A waveguide of width 3 with two bulges

x | 0 | 2 | 8 | 10 | 16 | 18 | 21 | 23 | 26 | 29
ceiling | 3 | 4 | 2 | −2 | −4 | −3 | −3 | −1 | −3 | −4
floor | 0 | −2 | −3 | −4 | −5 | −4 | −5 | −6 | −6 | −7

Two hard walls run straight between these heights, and level beyond them. Bound the eigenvalues λₙ of −∇² below the continuum.

Bounds are rounded outwards (lower ones down, upper ones up), and all levels with the potential V are rounded down. Gaps and percentages come from the printed numbers.

The continuum's edge is π²/9 = 1.096623. A cross-section of width w costs at least V = π²/w², so the lowest level of −f″ + Vf is a lower bound. Trial states f(x) times the local transverse ground state instead see W = V + (π²(a² + ab + b²)/3 + (a − b)²/4)/w², where a and b are the floor's and ceiling's slopes. So every level of −f″ + Wf is an upper bound (Born–Huang).

x | w | a, b | Ww²
0 to 2 | 3 to 6 | −1, 1/2 | 5π²/4 + 9/16 = 12.90
2 to 8 | 6 to 5 | −1/6, −1/3 | 115π²/108 + 1/144 = 10.52
8 to 10 | 5 to 2 | −1/2, −2 | 11π²/4 + 9/16 = 27.70
10 to 16 | 2 to 1 | −1/6, −1/3 | 115π²/108 + 1/144 = 10.52
16 to 18 | 1 | 1/2, 1/2 | 5π²/4 = 12.34
18 to 21 | 1 to 2 | −1/3, 0 | 28π²/27 + 1/36 = 10.26
21 to 23 | 2 to 5 | −1/2, 1 | 5π²/4 + 9/16 = 12.90
23 to 26 | 5 to 3 | 0, −2/3 | 31π²/27 + 1/9 = 11.44
26 to 29 | 3 | −1/3, −1/3 | 10π²/9 = 10.97

At the energy edge − κ², the solution that decays on the left starts with f′/f = κ. By Sturm, a level lies lower exactly if f has a node or ends with f′/f < −κ. In unit steps, integrate with each step's least V at κ = 0.84, and with its largest W at κ = 0.77. The integration carries unrounded values.

to x | w there | least V | f′/f | largest W | f′/f
1 | 9/2 | 0.487 | 0.515 | 1.433 | 0.933
2 | 6 | 0.274 | 0.256 | 0.637 | 0.560
3 | 35/6 | 0.274 | 0.106 | 0.309 | 0.220
4 | 17/3 | 0.290 | 0.001 | 0.327 | 0.026
5 | 11/2 | 0.307 | −0.085 | 0.348 | −0.135
6 | 16/3 | 0.326 | −0.165 | 0.370 | −0.320
7 | 31/6 | 0.347 | −0.252 | 0.394 | −0.650
8 | 5 | 0.370 | −0.367 | 0.421 | −2.219
9 | 7/2 | 0.395 | −0.572 | 2.262 | node
10 | 2 | 0.806 | −0.417 | 6.926 | –
11 | 11/6 | 2.467 | 1.175 | 3.129 | –
12 | 5/3 | 2.936 | 1.576 | 3.786 | –
13 | 3/2 | 3.553 | 1.772 | 4.674 | –
14 | 4/3 | 4.386 | 1.994 | 5.915 | –
15 | 7/6 | 5.552 | 2.269 | 7.726 | –
16 | 1 | 7.251 | 2.617 | 10.516 | –
17 | 1 | 9.870 | 3.078 | 12.337 | –
18 | 1 | 9.870 | 3.079 | 12.337 | –
19 | 4/3 | 5.552 | 2.279 | 10.263 | –
20 | 5/3 | 3.553 | 1.791 | 5.773 | –
21 | 2 | 2.467 | 1.459 | 3.695 | –
22 | 7/2 | 0.806 | 0.798 | 3.225 | –
23 | 5 | 0.395 | 0.446 | 1.053 | –
24 | 13/3 | 0.395 | 0.311 | 0.609 | –
25 | 11/3 | 0.526 | 0.339 | 0.851 | –
26 | 3 | 0.734 | 0.496 | 1.271 | –
27 | 3 | 1.097 | 0.763 | 1.218 | –
28 | 3 | 1.097 | 0.825 | 1.218 | –
29 | 3 | 1.097 | 0.837 | 1.218 | –

The first ends above −0.84 with no node, so no level is below 0.3910. The second has a node, so λ₁ ≤ 0.5038. These and finer steps give these levels, where with V only the first is a bound:

step | levels with V | with W
1 | 0.3944, 0.6433, 0.7037, 0.9964 | 0.4966, 0.9113
1/4 | 0.4118, 0.6861, 0.7806, 1.0580 | 0.4697, 0.8356, 0.9720
1/32 | 0.4177, 0.7012, 0.8083, 1.0770 | 0.4631, 0.8179, 0.9362

Cutting off a lead 1.5 widths down with a Robin wall of coefficient κ leaves a tail that costs at least its threshold minus κ². So λₙ is at least the smaller of that and the cut region's n-th level, which finite elements bound by Lehmann–Goerisch. The same functions, with tails that decay at the rate κ, give upper bounds. Binding is the edge minus the upper bound.

n | κ | lower | upper | binding/edge | gap/binding
1 | 0.7991 | 0.457828 | 0.457829 | 58.3% | 0.00016%
2 | 0.5589 | 0.784096 | 0.784099 | 28.5% | 0.00096%
3 | 0.4495 | 0.894467 | 0.894469 | 18.4% | 0.00099%

Neumann cuts at x = 0 and 29 leave level 4 at or above 1.160, so exactly three levels lie below the edge. Of the binding energies of the first three, in steps of 1/32, V gives 106%, 127% and 143%, and W gives 99%, 89% and 79%. The stepped V also has one spurious level.